# Second-order perturbation theory made rigorous with dressed annihilators: 4 electrons in 4 orbitals of [H₃C···H···OCH₃]⁻ with H1 1.78 Å from C2 and 1.01 Å from O

The reacting complex [H₃C···H···OCH₃]⁻, with H1 1.78 Å from C2 and 1.01 Å from O, in a straight line. Bond lengths in Å: C2–H5 1.08. We keep 4 electrons in 4 localized RHF/cc-pVDZ orbitals, and freeze the other 24. Filled in the mean field: 1 = σ(C2–H5), 2 = sp(C2). Empty: 3 = σ*(C2–H5), 4 = σ*(H1–O).

H = Σ h_pq E_pq + ½ Σ (pq|rs) (E_pq E_rs − δ_qr E_ps), where E_pq = a†_p↑ a_q↑ + a†_p↓ a_q↓. It is defined by these rounded integrals, in units of 10 millihartree, with h_pq = h_qp and (pq|rs) = (qp|rs) = (rs|pq). Any others are zero.
h11 = −185, h22 = −144, h33 = −102, h44 = −33, h12 = −11, h13 = −15, h14 = 3, h23 = −5, h24 = 20, h34 = 2
(11|11) = 67, (11|22) = 41, (11|33) = 62, (11|44) = 26, (22|22) = 55, (22|33) = 43, (22|44) = 40, (33|33) = 63, (33|44) = 28, (44|44) = 64
(12|12) = 3, (13|13) = 15, (14|14) = 1, (23|23) = 3, (24|24) = 7, (34|34) = 1
(11|12) = 1, (11|13) = −1, (11|14) = −1, (11|23) = 3, (11|24) = −7, (22|12) = 3, (22|13) = 9, (22|14) = −1, (22|23) = 1, (22|24) = −6, (33|12) = 1, (33|13) = 1, (33|23) = 2, (33|24) = −8, (44|12) = 2, (44|13) = 4, (44|14) = −1, (44|24) = 7
(12|13) = 1, (12|14) = −1, (12|23) = 2, (12|34) = −1, (13|23) = −1, (13|24) = −3, (14|23) = −1, (23|34) = −1

Proved bounds are rounded outwards, and the gaps between them come from the printed numbers. Means, estimates and other approximate numbers below are rounded one at a time, so a list of them can miss its exact total in the last digit, and one that shows as zero may just be small.

The aim is to bound the lowest energy E of 4 electrons from below. The plan, which follows Hastings, is to square operators that annihilate the ground state to first order in the repulsion. Write E12 for E_pq with p = 1 and q = 2, n1 = E11, T12 = E12 + E21, a1 = a_1↑ and |A|² = A†A.

## Normal order about the mean field

The mean-field determinant Φ = |2200⟩ has the energy −378, which is worked out below. Let i and j run over its filled orbitals and a and b over its empty ones, and count holes and excited electrons by x1 = 2 − n1, x2 = 2 − n2, x3 = n3 and x4 = n4. Then
H = −378 + F + V + V† + W,
where V = ½ Σ (ia|jb) E_ai E_bj excites two electrons:
V = 7.5 E31² − E31E32 − 3 E31E42 + 0.5 E41² − E41E32 + 1.5 E32² + 3.5 E42²
W is the rest of the repulsion, written with operators X_pq (p ≤ q) that give zero on Φ: the de-excitations E_ia, the T_ij and T_ab, and δn_p, which is n_p less its value in Φ. It is Σ (pq|rs) X_pq† X_rs, with a factor ½ on each term in which neither X is a de-excitation. That leaves a one-electron operator F. It is the Fock operator, measured from Φ,
39 x1 + 10 x2 + 90 x3 + 91 x4 − 7 T12 + T23 + T24 + 2 T34
less the self-repulsion that W gives to a single hole or excited electron, which is ½ Σ_k (ik|kj) or ½ Σ_c (ac|cb), summed over the orbitals on its own side:
F = 4 x1 − 19 x2 + 58 x3 + 58.5 x4 − 5 T12 + T23 + T24 + 2 T34

## A trial state

H is small enough to diagonalize numerically, so we use the ground state and its energy to choose a short trial state, allowing up to seven configurations and 26 determinants in all. For an upper bound, mix these configurations, where |2↑↓0⟩ means a†_1↑ a†_1↓ a†_2↑ a†_3↓ acting on the vacuum, and so on:
φ1 = |2200⟩
φ2 = |0220⟩
φ3 = |2002⟩
φ4 = |↑↑↓↓⟩ + |↑↓↑↓⟩ − 2|↑↓↓↑⟩ − 2|↓↑↑↓⟩ + |↓↑↓↑⟩ + |↓↓↑↑⟩
φ5 = |2020⟩
φ6 = |2↑↓0⟩ − |2↓↑0⟩
The determinant |2200⟩ has the energy −2·185 − 2·144 + 67 + 55 + 4·41 − 2·3 = −378. By the Slater–Condon rules, the lower triangle of ⟨φi|H + 378|φj⟩ is
φ1: 0
φ2: 15, 170
φ3: 7, 0, 175
φ4: 18, 12, 12, 1956
φ5: 3, 3, 1, −6, 152
φ6: 2, −2, 0, 0, 4, 126
Take ψ = 100 φ1 − 9 φ2 − 4 φ3 − φ4 − 2 φ5 − 2 φ6. Then ⟨ψ|H + 378|ψ⟩ = −18190 and ⟨ψ|ψ⟩ = 10121, so E ≤ −378 − 18190/10121 ≤ −379.79.

For comparison, second-order perturbation theory lowers the energy by Σ (ia|jb)(2 (ia|jb) − (ib|ja))/(ε_a + ε_b − ε_i − ε_j). With the diagonal of the Fock matrix as ε, and one term for each set of orbitals, that is 225/258 + 2/229 + 28/230 + 1/260 + 9/200 + 49/202 ≈ 1.29. It is an estimate, and not a bound in either direction.

## Dropping the rest of the repulsion

W gives zero on Φ, so dropping it costs nothing at first order. But it has to be nonnegative, and the factor ½, or the rounding of the integrals, can spoil that. Add a little of some |X|², and pay for that out of F, using |E_ia|² ≤ x_i + x_a, δn_p² ≤ 2 x_p, and T_pq² ≤ 2 x_p + 2 x_q for two filled or two empty orbitals. Where W has some to spare, it can give to F instead, because an integer q has q² ≥ ±q. We tune these amounts numerically for the best bound, together with the weights of the squares in the next section.

Since the δn add up to zero, δn4 can be eliminated, and an exact Cholesky factorization of the coefficients then shows that
W + 0.2 T12² + 0.9|E14|² + 0.6|E23|² + 3.7|E24|² + 0.1 T34² − 1.7 δn2² − 3.8(δn1 + δn3)² ≥ 0.
Use (δn1 + δn3)² ≥ −x1 + x3. The terms after W are at most 5.1 x1 + 3 x2 − 3 x3 + 4.8 x4, which comes out of F.

## Dressing the annihilators

To first order the ground state is (1 − ½ Σ t_iajb E_ai E_bj) Φ, for some amplitudes t. To that order it is annihilated by a_a + θ_a and by a_i† + θ_i, where
θ_a = Σ t_iajb a_i E_bj (summed over i, j, b) and θ_i = −Σ t_iajb a_a† E_bj (summed over a, j, b).
Square each of these with a weight w_p, and add its partner w_p |θ_p†|², and the same for spin down. The squares contain w_p x_p, which comes out of F. Their cross terms add up to exactly V + V† if
t_iajb = (ia|jb)/(w_i + w_a + w_j + w_b).
What remains is the anticommutator w_p (θ†θ + θθ†), in which the partner has cancelled the terms with six fermion operators. To bound it, expand θ = Σ c_m m, where each m is a different product of three operators that create holes or excited electrons. Each m†m + mm† is at most 1. If m and m′ have no factor in common, m† anticommutes with m′. If they share one or two factors, their cross terms are at most ½ |c c′| or |c c′| times the number of holes and excited electrons in the spin orbitals that they don't share.

The constants add up to the second-order formula with w_a in place of ε_a and −w_i in place of ε_i, so the weights should be as large as F allows. Its coefficients of x, after paying for W, are (−1.1, −22, 61, 53.7). There are as many holes as excited electrons, so a chemical potential can move any amount from one side to the other. Only the sums w_i + w_a matter, and the tightest limit is about w2 + w4 ≤ 31.7. It can be worth exceeding a limit, but then the leftover one-electron operator goes negative, and that is paid for below. To avoid that, some must also be kept back for the cross terms, and a term b T_pq between two filled or two empty orbitals needs the amounts kept back from them to have a product of about b² or more. We alternate between tuning and adjusting what is kept back for the cross terms, and stop after three adjustments. Tuning the weights numerically, together with the changes to W, gives
w1 = 35, w2 = 10, w3 = 17, w4 = 10
The second-order formula then gives 225/104 + 2/79 + 28/72 + 1/90 + 9/54 + 49/40 ≈ 3.98.
With Σ for the sum over the two spins, and rounding up,
θ1 = −(15/104) a3†E31 + (1/79) a3†E32 + (3/72) a3†E42 − (1/90) a4†E41 + (1/72) a4†E32
35 Σ (θ1†θ1 + θ1θ1†) ≤ 1.67 + 0.3 x1 + 0.36 x2 + 0.35 x3 + 0.38 x4
θ2 = (1/79) a3†E31 + (1/72) a3†E41 − (3/54) a3†E32 + (3/72) a4†E31 − (7/40) a4†E42
10 Σ (θ2†θ2 + θ2θ2†) ≤ 0.74 + 0.13 x1 + 0.11 x2 + 0.22 x3 + 0.22 x4
θ3 = (15/104) a1E31 − (1/79) a1E32 − (3/72) a1E42 − (1/79) a2E31 − (1/72) a2E41 + (3/54) a2E32
17 Σ (θ3†θ3 + θ3θ3†) ≤ 0.92 + 0.39 x1 + 0.41 x2 + 0.16 x3 + 0.19 x4
θ4 = (1/90) a1E41 − (1/72) a1E32 − (3/72) a2E31 + (7/40) a2E42
10 Σ (θ4†θ4 + θ4θ4†) ≤ 0.67 + 0.12 x1 + 0.11 x2 + 0.1 x3 + 0.08 x4

Subtracting all this leaves the one-electron operator
−37.04 x1 − 32.99 x2 + 43.17 x3 + 42.83 x4 − 5 T12 + T23 + T24 + 2 T34
It is zero in Φ. Filling the lowest eigenvectors of its matrix, with their eigenvalues bounded in exact arithmetic, shows that it is never below −0.44. Hence
E ≥ −378 − 1.67 − 0.74 − 0.92 − 0.67 − 0.44 = −382.44

The lower bound is at most 2.65 below the upper bound. Evaluating each nonnegative part in ψ shows where that slack lies.

| part | slack |
| --- | --- |
| the squares of the dressed operators | 1.28 |
| their partners | 0.03 |
| the bounds on the anticommutators | 0.07 |
| the dropped W, and the bounds on the terms added to it | 0.75 |
| the leftover one-electron operator | 0.53 |
| rounding of the total and of the rows above | −0.01 |

We also tried keeping parts of |E13|² and |E24|² back from W and dressing them too, but that raised the bound by only about 0.19, so we stay with the simpler proof. For such a try we roughly estimate each de-excitation's gain, and take up to four, in the order of their orbitals, from those whose estimates are over 8% of the largest.

## Result

So −382.44 ≤ E ≤ −379.79 is proved for this Hamiltonian. The window is 2.65 wide (about 27 millihartree), against the 1.79 by which the upper bound lies below the mean-field determinant. Diagonalizing in floating point gives E ≈ −379.85, which isn't part of the proof.

# The same method for one C–H σ bond and two empty orbitals of [H₂B···H···CN]⁺ with H1 1.86 Å from B and 1.10 Å from C

The reacting complex [H₂B···H···CN]⁺, with H1 1.86 Å from B and 1.10 Å from C, in a straight line. It lies in the yz plane. We keep 2 electrons in 4 localized RHF/cc-pVDZ orbitals, and freeze the other 18. Filled in the mean field: 1 = σ(H1–C). Empty: 2 = px(B), 3 = σ*(H1–C), 4 = pz(B).

H = Σ h_pq E_pq + ½ Σ (pq|rs) (E_pq E_rs − δ_qr E_ps), where E_pq = a†_p↑ a_q↑ + a†_p↓ a_q↓. It is defined by these rounded integrals, in millihartree, with h_pq = h_qp and (pq|rs) = (qp|rs) = (rs|pq). Any others are zero.
h11 = −1715, h22 = −699, h33 = −756, h44 = −773, h13 = −6, h14 = −82, h34 = 162
(11|11) = 678, (11|22) = 233, (11|33) = 671, (11|44) = 299, (22|22) = 481, (22|33) = 236, (22|44) = 447, (33|33) = 713, (33|44) = 305, (44|44) = 523
(12|12) = 2, (13|13) = 163, (14|14) = 29, (23|23) = 1, (24|24) = 30, (34|34) = 10
(11|13) = 6, (11|14) = 82, (11|34) = −4, (22|13) = 35, (22|14) = −38, (22|34) = 20, (33|13) = 9, (33|14) = 76, (33|34) = −4, (44|13) = 52, (44|14) = −42, (44|34) = 22
(12|24) = −6, (13|14) = −11, (13|34) = 29, (14|34) = −2, (23|24) = 2

The aim is to bound the lowest energy E of 2 electrons from below.

## Normal order about the mean field

The mean-field determinant Φ = |2000⟩ has the energy −2752, which is worked out below. Let i and j run over its filled orbitals and a and b over its empty ones, and count holes and excited electrons by x1 = 2 − n1, x2 = n2, x3 = n3 and x4 = n4. Then
H = −2752 + F + V + V† + W,
where V = ½ Σ (ia|jb) E_ai E_bj excites two electrons:
V = E21² + 81.5 E31² − 11 E31E41 + 14.5 E41²
W is the rest of the repulsion, written with operators X_pq (p ≤ q) that give zero on Φ: the de-excitations E_ia, the T_ij and T_ab, and δn_p, which is n_p less its value in Φ. That leaves a one-electron operator F. It is the Fock operator, measured from Φ,
1037 x1 − 235 x2 + 423 x3 − 204 x4 + 165 T34
less the self-repulsion that W gives to a single hole or excited electron, which is ½ Σ_k (ik|kj) or ½ Σ_c (ac|cb), summed over the orbitals on its own side:
F = 698 x1 − 491 x2 + 61 x3 − 485.5 x4 + 155 T34

## A trial state

H is small enough to diagonalize numerically, so we use the ground state and its energy to choose a short trial state, allowing up to seven configurations and 26 determinants in all. For an upper bound, mix these configurations, where |00↑↓⟩ means a†_3↑ a†_4↓ acting on the vacuum, and so on:
φ1 = |2000⟩
φ2 = |0020⟩
φ3 = |00↑↓⟩ − |00↓↑⟩
φ4 = |0002⟩
The determinant |2000⟩ has the energy −2·1715 + 678 = −2752. By the Slater–Condon rules, the lower triangle of ⟨φi|H + 2752|φj⟩ is
φ1: 0
φ2: 163, 1953
φ3: −22, 316, 3076
φ4: 29, 10, 368, 1729
Take ψ = 50 φ1 − 4 φ2 + φ3 − φ4. Then ⟨ψ|H + 2752|ψ⟩ = −37431 and ⟨ψ|ψ⟩ = 2519, so E ≤ −2752 − 37431/2519 ≤ −2766.8.

For comparison, second-order perturbation theory lowers the energy by Σ (ia|jb)(2 (ia|jb) − (ib|ja))/(ε_a + ε_b − ε_i − ε_j). With the diagonal of the Fock matrix as ε, and one term for each set of orbitals, that is 4/1604 + 26569/2920 + 242/2293 + 841/1666 ≈ 9.7.

## Dropping the rest of the repulsion

W gives zero on Φ, so dropping it costs nothing at first order. But it has to be nonnegative, and the factor ½, or the rounding of the integrals, can spoil that. Here |E12|² has the coefficient 2, T24² has 15 and each of their cross terms −6, whose square is more than the product. Add a little of some |X|², and pay for that out of F, using |E_ia|² ≤ x_i + x_a, δn_p² ≤ 2 x_p, and T_pq² ≤ 2 x_p + 2 x_q for two filled or two empty orbitals. Where W has some to spare, it can give to F instead, because an integer q has q² ≥ ±q.

Since the δn add up to zero, δn4 can be eliminated, and an exact Cholesky factorization of the coefficients then shows that
W + |E12|² + 49|E14|² + T23² + 3 T34² − 20 δn3² − 86(δn1 + δn3)² ≥ 0.
Use (δn1 + δn3)² ≥ x1 − x3. The terms after W are at most −36 x1 + 3 x2 + 74 x3 + 55 x4, which comes out of F.

## Dressing the annihilators

The constants add up to the second-order formula with w_a in place of ε_a and −w_i in place of ε_i, so the weights should be as large as F allows. Its coefficients of x, after paying for W, are (734, −494, −13, −540.5). Only the sums w_i + w_a matter, and the tightest limit is about w1 + w4 ≤ 193.5. It can be worth exceeding a limit, but then the leftover one-electron operator goes negative, and that is paid for below. Tuning the weights numerically, together with the changes to W, gives
w1 = 35, w2 = 204, w3 = 480, w4 = 35
The second-order formula then gives 4/478 + 26569/1030 + 242/585 + 841/140 ≈ 32.2.
With Σ for the sum over the two spins, and rounding up,
θ1 = −(2/478) a2†E21 − (163/1030) a3†E31 + (11/585) a3†E41 + (11/585) a4†E31 − (29/140) a4†E41
35 Σ (θ1†θ1 + θ1θ1†) ≤ 4.9 + 0.1 x2 + 1.7 x3 + 1.7 x4
θ2 = (2/478) a1E21
204 Σ (θ2†θ2 + θ2θ2†) ≤ 0.1
θ3 = (163/1030) a1E31 − (11/585) a1E41
480 Σ (θ3†θ3 + θ3θ3†) ≤ 24.4 + 1.5 x3 + 1.5 x4
θ4 = −(11/585) a1E31 + (29/140) a1E41
35 Σ (θ4†θ4 + θ4θ4†) ≤ 3.1 + 0.2 x3 + 0.2 x4

Subtracting all this leaves the one-electron operator
699 x1 − 698.1 x2 − 496.4 x3 − 578.9 x4 + 155 T34
It is zero in Φ. Filling the lowest eigenvectors of its matrix, with their eigenvalues bounded in exact arithmetic, shows that it is never below 0. Hence
E ≥ −2752 − 4.9 − 0.1 − 24.4 − 3.1 = −2784.5

The lower bound is at most 17.7 below the upper bound.

| part | slack |
| --- | --- |
| the squares of the dressed operators | 11.1 |
| their partners | 0.2 |
| the bounds on the anticommutators | 0.4 |
| the dropped W, and the bounds on the terms added to it | 4.2 |
| the leftover one-electron operator | 1.7 |
| rounding of the total and of the rows above | 0.1 |

## Dressing the de-excitations too

The squares would vanish on the ground state, to first order, if their amplitudes were right. But moving the pair from 1 to 3 has t ≈ 0.16, against 0.080 in ψ, because its denominator is too small. The dropped W contains (ia|ia) |E_ia|², which repels the state in which both electrons have moved from i to a. So keep a part k |E_ia|² back from W, and dress it as well. Between the occupations (2, 0) and (0, 2) of i and a, |E_ia|² + t (E_ai² + E_ia²) + 2t² is at least the square 2 (t, 1)ᵀ(t, 1), and elsewhere it is nonnegative. That adds 2k to the denominator D = 2 w_i + 2 w_a of this one amplitude. If all of K = (ia|ia) could be kept, the gain would be K²/D − K²/(D + 2K).

| i → a | K | D | estimated gain |
| --- | --- | --- | --- |
| 1 → 2 | 2 | 478 | 0.0 |
| 1 → 3 | 163 | 1030 | 6.2 |
| 1 → 4 | 29 | 140 | 1.8 |

But the more is kept, the more it costs to keep the rest of W nonnegative. In this step we consider only the de-excitations whose estimated gains are over 8% of the largest, and at most the first four of those. Try it for 1 → 3 and 1 → 4. Tuning everything again keeps little or nothing for 1 → 4, so leave that one out and tune once more. That gives k = 69 for 1 → 3.

Since the δn add up to zero, δn4 can be eliminated, and an exact Cholesky factorization of the coefficients then shows that
W − 69|E13|² + 11 δn2² + |E12|² + 48|E14|² + T23² + 5 T34² − 18 δn3² − 88(δn1 + δn3)² ≥ 0.
Use (δn1 + δn3)² ≥ x1 − x3. Apart from those kept back, the terms after W are at most −39 x1 + 25 x2 + 82 x3 + 58 x4, which comes out of F.

The weights from the same tuning are
w1 = 37, w2 = 182, w3 = 465, w4 = 37
for which the second-order formula gives 4/438 + 26569/1142 + 242/576 + 841/148 ≈ 29.4.
With the new denominators in the θ,
37 Σ (θ1†θ1 + θ1θ1†) ≤ 4.5 + 0.1 x2 + 1.6 x3 + 1.6 x4
182 Σ (θ2†θ2 + θ2θ2†) ≤ 0.1
465 Σ (θ3†θ3 + θ3θ3†) ≤ 19.3 + 1.3 x3 + 1.3 x4
37 Σ (θ4†θ4 + θ4θ4†) ≤ 2.9 + 0.2 x3 + 0.2 x4
69 (|E13|² + (163/1142)(E31² + E13²)) ≥ −2.9

Subtracting all this leaves the one-electron operator
700 x1 − 698.1 x2 − 489.1 x3 − 583.6 x4 + 155 T34
It is zero in Φ. Filling the lowest eigenvectors of its matrix, with their eigenvalues bounded in exact arithmetic, shows that it is never below 0. Hence
E ≥ −2752 − 4.5 − 0.1 − 19.3 − 2.9 − 2.9 = −2781.7

The lower bound is at most 14.9 below the upper bound.

| part | slack |
| --- | --- |
| the squares of the dressed operators | 8.5 |
| their partners | 0.2 |
| the bounds on the anticommutators | 0.3 |
| the dressed E13 | 0.7 |
| the dropped W, and the bounds on the terms added to it | 3.4 |
| the leftover one-electron operator | 1.8 |

## Result

So −2781.7 ≤ E ≤ −2766.8 is proved for this Hamiltonian. The window is 14.9 millihartree wide, against the 14.8 by which the upper bound lies below the mean-field determinant. Diagonalizing in floating point gives E ≈ −2766.9, which isn't part of the proof.

# The same method for one C–H σ bond and two empty orbitals of [H₂B···H···CN]⁺ with H1 2.46 Å from B and 1.07 Å from C

The reacting complex [H₂B···H···CN]⁺, with H1 2.46 Å from B and 1.07 Å from C, in a straight line. It lies in the yz plane. We keep 2 electrons in 4 localized RHF/cc-pVDZ orbitals, and freeze the other 18. Filled in the mean field: 1 = σ(H1–C). Empty: 2 = px(B), 3 = σ*(H1–C), 4 = pz(B).

H = Σ h_pq E_pq + ½ Σ (pq|rs) (E_pq E_rs − δ_qr E_ps), where E_pq = a†_p↑ a_q↑ + a†_p↓ a_q↓. It is defined by these rounded integrals, in millihartree, with h_pq = h_qp and (pq|rs) = (qp|rs) = (rs|pq). Any others are zero.
h11 = −1688, h22 = −608, h33 = −728, h44 = −686, h13 = 14, h14 = −47, h34 = 90
(11|11) = 699, (11|22) = 183, (11|33) = 670, (11|44) = 222, (22|22) = 481, (22|33) = 193, (22|44) = 442, (33|33) = 695, (33|44) = 236, (44|44) = 517
(13|13) = 160, (14|14) = 7, (24|24) = 29, (34|34) = 4
(11|13) = −14, (11|14) = 47, (11|34) = −3, (22|13) = 25, (22|14) = −17, (22|34) = 15, (33|13) = 5, (33|14) = 41, (33|34) = −3, (44|13) = 37, (44|14) = −21, (44|34) = 16
(12|24) = −2, (13|14) = −4, (13|34) = 12, (23|24) = 2

The aim is to bound the lowest energy E of 2 electrons from below.

## Normal order about the mean field

The mean-field determinant Φ = |2000⟩ has the energy −2677, which is worked out below. Let i and j run over its filled orbitals and a and b over its empty ones, and count holes and excited electrons by x1 = 2 − n1, x2 = n2, x3 = n3 and x4 = n4. Then
H = −2677 + F + V + V† + W,
where V = ½ Σ (ia|jb) E_ai E_bj excites two electrons:
V = 80 E31² − 4 E31E41 + 3.5 E41²
W is the rest of the repulsion, written with operators X_pq (p ≤ q) that give zero on Φ: the de-excitations E_ia, the T_ij and T_ab, and δn_p, which is n_p less its value in Φ. That leaves a one-electron operator F. It is the Fock operator, measured from Φ,
989 x1 − 242 x2 + 452 x3 − 249 x4 + 88 T34
less the self-repulsion that W gives to a single hole or excited electron, which is ½ Σ_k (ik|kj) or ½ Σ_c (ac|cb), summed over the orbitals on its own side:
F = 639.5 x1 − 497 x2 + 102.5 x3 − 524 x4 + 80.5 T34

## A trial state

H is small enough to diagonalize numerically, so we use the ground state and its energy to choose a short trial state, allowing up to seven configurations and 26 determinants in all. For an upper bound, mix these configurations, where |2000⟩ means a†_1↑ a†_1↓ acting on the vacuum, and so on:
φ1 = |2000⟩
φ2 = |0020⟩
The determinant |2000⟩ has the energy −2·1688 + 699 = −2677. By the Slater–Condon rules, the lower triangle of ⟨φi|H + 2677|φj⟩ is
φ1: 0
φ2: 160, 1916
Take ψ = 50 φ1 − 4 φ2. Then ⟨ψ|H + 2677|ψ⟩ = −33344 and ⟨ψ|ψ⟩ = 2516, so E ≤ −2677 − 33344/2516 ≤ −2690.2.

For comparison, second-order perturbation theory lowers the energy by Σ (ia|jb)(2 (ia|jb) − (ib|ja))/(ε_a + ε_b − ε_i − ε_j). With the diagonal of the Fock matrix as ε, and one term for each set of orbitals, that is 25600/2882 + 32/2181 + 49/1480 ≈ 8.9.

## Dropping the rest of the repulsion

W gives zero on Φ, so dropping it costs nothing at first order. But it has to be nonnegative, and the factor ½, or the rounding of the integrals, can spoil that. Here |E12|² has the coefficient 0, T24² has 14.5 and each of their cross terms −2, whose square is more than the product. Add a little of some |X|², and pay for that out of F, using |E_ia|² ≤ x_i + x_a, δn_p² ≤ 2 x_p, and T_pq² ≤ 2 x_p + 2 x_q for two filled or two empty orbitals. Where W has some to spare, it can give to F instead, because an integer q has q² ≥ ±q.

Since the δn add up to zero, δn4 can be eliminated, and an exact Cholesky factorization of the coefficients then shows that
W + |E12|² + 16|E14|² + T23² + T34² − 4 δn1² − 18 δn3² − 4 δn4² − 142(δn1 + δn3)² ≥ 0.
Use (δn1 + δn3)² ≥ x1 − x3. The terms after W are at most −129 x1 + 3 x2 + 128 x3 + 14 x4, which comes out of F.

## Dressing the annihilators

The constants add up to the second-order formula with w_a in place of ε_a and −w_i in place of ε_i, so the weights should be as large as F allows. Its coefficients of x, after paying for W, are (768.5, −500, −25.5, −538). Only the sums w_i + w_a matter, and the tightest limit is about w1 + w4 ≤ 230.5. It can be worth exceeding a limit, but then the leftover one-electron operator goes negative, and that is paid for below. Tuning the weights numerically, together with the changes to W, gives
w1 = 32, w2 = 0, w3 = 669, w4 = 32
The second-order formula then gives 25600/1402 + 32/765 + 49/128 ≈ 18.7.
With Σ for the sum over the two spins, and rounding up,
θ1 = −(160/1402) a3†E31 + (4/765) a3†E41 + (4/765) a4†E31 − (7/128) a4†E41
32 Σ (θ1†θ1 + θ1θ1†) ≤ 1.1 + 0.3 x3 + 0.3 x4
θ3 = (160/1402) a1E31 − (4/765) a1E41
669 Σ (θ3†θ3 + θ3θ3†) ≤ 17.5 + 0.4 x3 + 0.4 x4
θ4 = −(4/765) a1E31 + (7/128) a1E41
32 Σ (θ4†θ4 + θ4θ4†) ≤ 0.2 + 0.1 x3 + 0.1 x4

Subtracting all this leaves the one-electron operator
736.5 x1 − 500 x2 − 695.3 x3 − 570.8 x4 + 80.5 T34
It is zero in Φ. Filling the lowest eigenvectors of its matrix, with their eigenvalues bounded in exact arithmetic, shows that it is never below 0. Hence
E ≥ −2677 − 1.1 − 17.5 − 0.2 = −2695.8

The lower bound is at most 5.6 below the upper bound.

| part | slack |
| --- | --- |
| the squares of the dressed operators | 2.0 |
| their partners | 0.1 |
| the bounds on the anticommutators | 0.1 |
| the dropped W, and the bounds on the terms added to it | 2.7 |
| the leftover one-electron operator | 0.5 |
| rounding of the total and of the rows above | 0.2 |

## Dressing the de-excitations too

The squares would vanish on the ground state, to first order, if their amplitudes were right. But moving the pair from 1 to 3 has t ≈ 0.11, against 0.080 in ψ, because its denominator is too small. So keep a part k |E_ia|² back from W, and dress it as well.

| i → a | K | D | estimated gain |
| --- | --- | --- | --- |
| 1 → 3 | 160 | 1402 | 3.4 |
| 1 → 4 | 7 | 128 | 0.0 |

Try it for 1 → 3. Tuning everything again gives k = 104 for 1 → 3.

Since the δn add up to zero, δn4 can be eliminated, and an exact Cholesky factorization of the coefficients then shows that
W − 104|E13|² + |E12|² + 18|E14|² + T23² + 3 T34² − 8 δn3² − 150(δn1 + δn3)² ≥ 0.
Use (δn1 + δn3)² ≥ x1 − x3. Apart from those kept back, the terms after W are at most −131 x1 + 3 x2 + 150 x3 + 24 x4, which comes out of F.

The weights from the same tuning are
w1 = 34, w2 = 0, w3 = 645, w4 = 34
for which the second-order formula gives 25600/1566 + 32/747 + 49/136 ≈ 16.8.
With the new denominators in the θ,
34 Σ (θ1†θ1 + θ1θ1†) ≤ 0.9 + 0.3 x3 + 0.3 x4
645 Σ (θ3†θ3 + θ3θ3†) ≤ 13.6 + 0.4 x3 + 0.4 x4
34 Σ (θ4†θ4 + θ4θ4†) ≤ 0.2 + 0.1 x3 + 0.1 x4
104 (|E13|² + (160/1566)(E31² + E13²)) ≥ −2.2

Subtracting all this leaves the one-electron operator
736.5 x1 − 500 x2 − 693.3 x3 − 582.8 x4 + 80.5 T34
It is zero in Φ. Filling the lowest eigenvectors of its matrix, with their eigenvalues bounded in exact arithmetic, shows that it is never below 0. Hence
E ≥ −2677 − 0.9 − 13.6 − 0.2 − 2.2 = −2693.9

The lower bound is at most 3.7 below the upper bound.

| part | slack |
| --- | --- |
| the squares of the dressed operators | 1.1 |
| their partners | 0.1 |
| the bounds on the anticommutators | 0.1 |
| the dressed E13 | 0.1 |
| the dropped W, and the bounds on the terms added to it | 1.7 |
| the leftover one-electron operator | 0.5 |
| rounding of the total and of the rows above | 0.1 |

## Result

So −2693.9 ≤ E ≤ −2690.2 is proved for this Hamiltonian. The window is 3.7 millihartree wide, against the 13.2 by which the upper bound lies below the mean-field determinant. Diagonalizing in floating point gives E ≈ −2690.5, which isn't part of the proof.